Two-photon Rabi model: third level of a sector

A doublet (σz = ±1, σ₊ = σ₋† = |↑⟩⟨↓|) couples to an untruncated oscillator a. In units of a's quantum,
H = a†a + 0.25σz + 0.25(a² + a†²)(σ₊ + σ₋).
Enclose the third-lowest eigenvalue E among the states that H connects to |0,↑⟩ (no quanta).

Bounds are rounded outwards (lower ones down, upper ones up). Gaps come from the printed numbers.

a²σ₋ annihilates |0,↑⟩, and a†²σ₋ and a†²σ₊ alternately generate |0,↑⟩, |2,↓⟩, |4,↑⟩, |6,↓⟩, |8,↑⟩, …. In this chain d(n) = ⟨n|H|n⟩ and β(n) = ⟨n−1|H|n⟩², counting sites from 0.
|4j,↑⟩: d(2j) = 4j + 0.25, β(2j) = 0.0625(4j)(4j−1).
|4j+2,↓⟩: d(2j+1) = (4j+2) − 0.25 = 4j + 1.75, β(2j+1) = 0.0625(4j+2)(4j+1).
Thus d = 0.25, 1.75, 4.25, 5.75, 8.25, 9.75, 12.25, 13.75, … and β = 0, 0.125, 0.75, 1.875, 3.5, 5.625, 8.25, 11.375, ….

For any weight q > 0, a link can lower the energy by at most qψ(n)² + (β/q)ψ(n−1)², by a completed square. So H ≥ diag R, with R(n) = d(n) − q(n) − β(n+1)/q(n+1) and q(0) = 0. For the tail, q(2j) = 0.25(4j) and q(2j+1) = 0.25(4j+2) give
R(2j) = 4j + 0.25 − 0.25(4j) − 0.25(4j+1) = 2j,
R(2j+1) = 4j + 1.75 − 0.25(4j+2) − 0.25(4j+3) = 2j + 0.5.
Beyond site 8, R(n) ≥ R(9) = 8.5 ≥ x = 3.399, so there the pivots of H − x, eliminated inwards by p(n) = d(n) − x − β(n+1)/p(n+1), are at least q(n). From q(9) = 4.5, rounding down:
p(8): 12.851 − 19.125/4.5 → 8.601
p(7): 10.351 − 15/8.601 → 8.607
p(6): 8.851 − 11.375/8.607 → 7.529
p(5): 6.351 − 8.25/7.529 → 5.255
p(4): 4.851 − 5.625/5.255 → 3.78
p(3): 2.351 − 3.5/3.78 → 1.425
p(2): 0.851 − 1.875/1.425 → −0.465
p(1): −1.649 + 0.75/0.465 → −0.037
p(0): −3.149 + 0.125/0.037 → 0.229
With two negative pivots, Sylvester's law of inertia allows at most two levels below x, so E ≥ 3.399.

Cutting the chain after site 8 can only raise each level (Ritz). At x = 3.401, rounding up:
p(8): 12.849 → 12.849
p(7): 10.349 − 15/12.849 → 9.182
p(6): 8.849 − 11.375/9.182 → 7.611
p(5): 6.349 − 8.25/7.611 → 5.266
p(4): 4.849 − 5.625/5.266 → 3.781
p(3): 2.349 − 3.5/3.781 → 1.424
p(2): 0.849 − 1.875/1.424 → −0.467
p(1): −1.651 + 0.75/0.467 → −0.045
p(0): −3.151 + 0.125/0.045 → −0.373
Three are negative, so E < 3.401.

Likewise, with more digits and enough sites to converge, for levels 1 to 4:
level | uncoupled | lower | upper
1 | 0.25 | 0.1599 | 0.1600
2 | 1.75 | 1.5119 | 1.5120
3 | 4.25 | 3.3997 | 3.3998
4 | 5.75 | 5.2187 | 5.2188
Levels 1 and 2 stay at least 1.35 apart.

Levels 2 to 4 have the mean spacing D ≈ 1.85. Each row is a separate certificate, whose pivots keep more digits than the worked ones.
last site kept | lower (pivots) | upper (chain cut there) | gap/D | time
2 | 2.50 (tail) | 4.53 | 1.1 | 4 ms
3 | 2.99 | 3.72 | 0.39 | 3 ms
5 | 3.350 | 3.416 | 0.036 | 3 ms
7 | 3.3984 | 3.4002 | 9.7e-4 | 3 ms
10 | 3.3997492 | 3.3997526 | 1.8e-6 | 3 ms
12 | 3.399751746 | 3.399751787 | 2.2e-8 | 3 ms
(tail): set by the least R further out.

The uncertified eigenvector's largest weights are 40% on |4,↑⟩, 37% on |6,↓⟩ and 12% on |2,↓⟩, with ⟨a†a⟩ ≈ 5.00 and ⟨σz⟩ ≈ −0.009.